A particle in a polyiamond of 27 triangles

·· ·· ·· ·· ·· ·· ▲A ▼B ·· ··
·· ▲C ▼D ▲E ·· ▲F ▼G ▲H ▼I ▲J
▲K ▼L ▲M ▼N ▲O ▼P ▲Q ▼R ▲S ··
▼T ·· ▼U ▲V ▼W ▲X ▼Y ▲Z ·· ··
·· ·· ·· ·· ·· ▼a ·· ·· ·· ··

These equilateral triangles of side 1 are joined along their common edges. Bound the lowest eigenvalue λ₁ of the continuum −∇² with hard walls. How much must be known about the higher levels?

Bounds are rounded outwards (lower ones down, upper ones up), and the tabulated levels μ are rounded down and Ritz values up. Gaps come from the printed bounds.

The area is 27√3/4, so Faber–Krahn gives λ₁ ≥ 1.554. Along the three lattice directions, chord lengths ℓ are at most (5, 4, 4) in O; (5, 4, 3) in P, Q and R; (4, 4, 3) in W and X. Each chord costs at least π²/ℓ², |∇ψ|² is 2/3 of the three squared derivatives' sum, and no triangle, listed or not, has a smaller Σ1/ℓ² than the first, so λ₁ ≥ (2π²/3)(1/25 + 1/16 + 1/16) ≥ 1.085.

Crouzeix–Raviart functions are linear on each triangle and match only at edge midpoints. Their lowest level μ obeys μu = 16u − 4s, where s sums u over the other edges of an edge's two triangles. By Collatz–Wielandt, the largest s/u for any positive u on the 30 inner edges bounds μ from below:

edge | u | s | s/u ≤
AB | 7 | 24 | 3.429
AG | 24 | 7 + 35 + 40 = 82 | 3.417
CD | 10 | 18 + 15 = 33 | 3.300
CL | 18 | 10 + 17 + 35 = 62 | 3.445
DE | 15 | 10 + 40 = 50 | 3.334
EN | 40 | 15 + 52 + 72 = 139 | 3.475
FG | 35 | 24 + 57 + 40 = 121 | 3.458
FP | 57 | 35 + 82 + 80 = 197 | 3.457
GH | 40 | 24 + 35 + 29 + 50 = 138 | 3.450
HI | 29 | 40 + 50 + 9 = 99 | 3.414
HR | 50 | 40 + 29 + 68 + 34 = 171 | 3.420
IJ | 9 | 29 | 3.223
KL | 17 | 18 + 5 + 35 = 58 | 3.412
KT | 5 | 17 | 3.400
LM | 35 | 18 + 17 + 52 + 32 = 119 | 3.400
MN | 52 | 40 + 35 + 32 + 72 = 179 | 3.443
MU | 32 | 35 + 52 + 23 = 110 | 3.438
NO | 72 | 40 + 52 + 82 + 76 = 250 | 3.473
OP | 82 | 57 + 72 + 76 + 80 = 285 | 3.476
OW | 76 | 72 + 82 + 47 + 63 = 264 | 3.474
PQ | 80 | 57 + 82 + 68 + 71 = 278 | 3.475
QR | 68 | 50 + 80 + 71 + 34 = 235 | 3.456
QY | 71 | 80 + 68 + 60 + 38 = 246 | 3.465
RS | 34 | 50 + 68 = 118 | 3.471
UV | 23 | 32 + 47 = 79 | 3.435
VW | 47 | 76 + 23 + 63 = 162 | 3.447
WX | 63 | 76 + 47 + 60 + 36 = 219 | 3.477
XY | 60 | 71 + 63 + 36 + 38 = 208 | 3.467
Xa | 36 | 63 + 60 = 123 | 3.417
YZ | 38 | 71 + 60 = 131 | 3.448

So μ ≥ 16 − 4×73/21 = 44/21, from WX. Liu's bound 1/λ₁ ≤ 1/μ + (0.1893h)² allows for what such functions miss on triangles of side h. With h = 1 it gives λ₁ ≥ 1.948. From above, take a continuous piecewise linear ψ with these values on the lattice with h = 1/2, where dots lie on the wall:

                             ·   ·   ·
                           ·   1   ·
         ·   ·   ·       ·   3   ·   ·   ·
       ·   4   4   ·   ·   7   7   3   1   ·
     ·   5   9   8   ·  11  12   8   ·   ·   ·
   ·   3   8  13  14  16  17  11   4   ·
 ·   1   ·   9  15  18  18  13   ·   ·   ·
   ·   ·   ·   7  11  13  11   5   ·
     ·       ·   ·   ·   5   ·   ·   ·
                       ·   ·
                         ·

With Σψ² = 3403 and Σψψ′ = 8245 over neighbouring pairs, λ₁ ≤ 32(10209 − 8245)/(10209 + 8245) ≤ 3.406. On finer meshes, the same two methods give:

h | edges | μ | lower | upper | gap/upper | time
1/2 | 141 | 2.6039 | 2.544 | 3.397 | 25% | 30 ms
1/4 | 606 | 2.7919 | 2.774 | 3.089 | 10% | 20 ms
1/8 | 2508 | 2.869 | 2.864 | 2.987 | 4.1% | 70 ms
1/16 | 10200 | 2.9016 | 2.900 | 2.950 | 1.7% | 0.6 s (also bounding λ₂ to λ₅)

The finest mesh also proves λ₂ ≥ ρ = 4.49. For a normalized trial state u of energy Λ < ρ and a field σ with div σ = −Λu, let η² = ∫|σ − ∇u|². Lehmann–Goerisch gives 1/λ₁ ≤ 1/Λ + ρη²/(Λ²(ρ − Λ)).

degree | triangles | η² | lower | upper Λ | gap/upper | time
2 | 108 | 0.093 | 2.73 | 2.99 | 8.7% | 20 ms
4 | 108 | 0.024 | 2.872 | 2.940 | 2.3% | 30 ms
2 | 264, graded | 0.013 | 2.899 | 2.937 | 1.3% | 20 ms
4 | 420, graded | 0.000112 | 2.92467 | 2.92500 | 0.011% | 50 ms

Keep degree 4 without grading, whose lowest Ritz values are 2.940, 4.541, 6.312 and 8.855. With n states, ρ must bound level n + 1 and exceed the n-th of these.

n | source of ρ | ρ | λ₁ ≥ | gap/2.940
1 | two equal discs (Krahn–Szegő) | 3.10 | 2.54 | 14%
1 | h = 1/2 | 4.02 | 2.853 | 3.0%
1 | h = 1/4 | 4.34 | 2.867 | 2.5%
1 | h = 1/16 | 4.49 | 2.872 | 2.3%
2 | h = 1/16 | 6.25 | 2.895 | 1.5%
4 | h = 1/16 | 10.5 | 2.906 | 1.2%